E⊗e Jahn–Teller model with spin–orbit splitting: which of two sectors lies lower

A doublet (σz = ±1, σ₊ = σ₋† = |↑⟩⟨↓|) couples to the two circular components a and b of an untruncated vibration. In units of a's quantum,
H = a†a + b†b + 0.25σz + 0.6(aσ₊ + a†σ₋) + 0.6(b†σ₊ + bσ₋).
E₁ is the lowest energy among the states that H connects to |0,0,↓⟩ (no quanta in a, none in b), and E₂ the same for |0,0,↑⟩. Enclose E₂ − E₁.

Bounds, which may include a small safety margin, are rounded outwards (lower ones down, upper ones up), and pivots are rounded down. Gaps come from the printed numbers.

First sector. aσ₊ annihilates |0,0,↓⟩, and b†σ₊ and a†σ₋ alternately generate |0,0,↓⟩, |0,1,↑⟩, |1,1,↓⟩, |1,2,↑⟩, |2,2,↓⟩, …. In this chain d(n) = ⟨n|H|n⟩ and β(n) = ⟨n−1|H|n⟩², counting sites from 0.
|j,j,↓⟩: d(2j) = j + j − 0.25 = 2j − 0.25, β(2j) = 0.36j.
|j,j+1,↑⟩: d(2j+1) = j + (j+1) + 0.25 = 2j + 1.25, β(2j+1) = 0.36(j+1).
Thus d = −0.25, 1.25, 1.75, 3.25, 3.75, 5.25, 5.75, 7.25, … and β = 0, 0.36, 0.36, 0.72, 0.72, 1.08, 1.08, 1.44, ….

Second sector. bσ₋ annihilates |0,0,↑⟩, and a†σ₋ and b†σ₊ alternately generate |0,0,↑⟩, |1,0,↓⟩, |1,1,↑⟩, |2,1,↓⟩, |2,2,↑⟩, ….
|j,j,↑⟩: d(2j) = j + j + 0.25 = 2j + 0.25, β(2j) = 0.36j.
|j+1,j,↓⟩: d(2j+1) = (j+1) + j − 0.25 = 2j + 0.75, β(2j+1) = 0.36(j+1).
Thus d = 0.25, 0.75, 2.25, 2.75, 4.25, 4.75, 6.25, 6.75, … and β = 0, 0.36, 0.36, 0.72, 0.72, 1.08, 1.08, 1.44, ….

In the first sector, ψ = (50, −19, 6, −1) has Σψ² = 2898 and Σdψ² = −625 + 451.25 + 63 + 3.25 = −107.5, and the links subtract 2(950√0.36 + 114√0.36 + 6√0.72) ≥ 1286.9, so ⟨H⟩ ≤ (−107.5 − 1286.9)/2898 ≤ −0.481. For any weight q > 0, a link can lower the energy by at most qψ(n)² + (β/q)ψ(n−1)², by a completed square. So H ≥ diag R, with R(n) = d(n) − q(n) − β(n+1)/q(n+1) and q(0) = 0. In the second sector, q(2j) = 1.25j and q(2j+1) = 1.25(j+1) give
R(2j) = 2j + 0.25 − 1.25j − 0.288 = 0.75j − 0.038,
R(2j+1) = 2j + 0.75 − 1.25(j+1) − 0.288 = 0.75j − 0.788.
Beyond site 3, R(n) ≥ R(5) = 0.712 ≥ x = −0.207, so there the pivots of H − x, eliminated inwards by p(n) = d(n) − x − β(n+1)/p(n+1), are at least q(n). From q(4) = 2.5, rounding down:
p(3): 2.957 − 0.72/2.5 → 2.669
p(2): 2.457 − 0.72/2.669 → 2.187
p(1): 0.957 − 0.36/2.187 → 0.792
p(0): 0.457 − 0.36/0.792 → 0.002
All are positive, so E₂ ≥ −0.207 > −0.481 ≥ E₁.

Conversely, for E₂, ψ = (20, −15, 4, −1) has Σψ² = 642 and Σdψ² = 100 + 168.75 + 36 + 2.75 = 307.5, and the links subtract 2(300√0.36 + 60√0.36 + 4√0.72) ≥ 438.78, so ⟨H⟩ ≤ (307.5 − 438.78)/642 ≤ −0.204. For E₁, q(2j) = 1.6j and q(2j+1) = 1.6(j+1) give
R(2j) = 2j − 0.25 − 1.6j − 0.225 = 0.4j − 0.475,
R(2j+1) = 2j + 1.25 − 1.6(j+1) − 0.225 = 0.4j − 0.575.
Beyond site 3, R(n) ≥ R(5) = 0.225 ≥ x = −0.483, and from q(4) = 3.2:
p(3): 3.733 − 0.72/3.2 → 3.508
p(2): 2.233 − 0.72/3.508 → 2.027
p(1): 1.733 − 0.36/2.027 → 1.555
p(0): 0.233 − 0.36/1.555 → 0.001
Hence 0.274 ≤ E₂ − E₁ ≤ −0.204 + 0.483 = 0.279.

With more digits, and the two gaps' sum relative to the splitting of about 0.277:
last site kept | E₁ | E₂ | both gaps/splitting | decided | time
1 | [−0.488, −0.460] | [−0.26, −0.14] | 0.53 | yes | 4 ms
2 | [−0.4819, −0.4795] | [−0.2059, −0.1989] | 0.034 | yes | 20 ms
3 | [−0.48167, −0.48152] | [−0.20535, −0.20464] | 0.0031 | yes | 5 ms
4 | [−0.4816309, −0.4816247] | [−0.205046, −0.205017] | 1.3e-4 | yes | 5 ms
So 0.276578 ≤ E₂ − E₁ ≤ 0.276614 from the last row, against 0.5 without the coupling. The last row's upper states have ⟨a†a⟩ ≈ 0.0119, ⟨b†b⟩ ≈ 0.141 and ⟨σz⟩ ≈ −0.742, against ⟨a†a⟩ ≈ 0.386, ⟨b†b⟩ ≈ 0.0291 and ⟨σz⟩ ≈ 0.286 (uncertified).

With the couplings scaled by λ:
λ | E₂ − E₁
0.25 | [0.472, 0.473]
0.5 | [0.410, 0.411]
0.75 | [0.341, 0.342]
1 | [0.276, 0.277]
1.25 | [0.220, 0.221]
1.5 | [0.173, 0.174]
2 | [0.102, 0.103]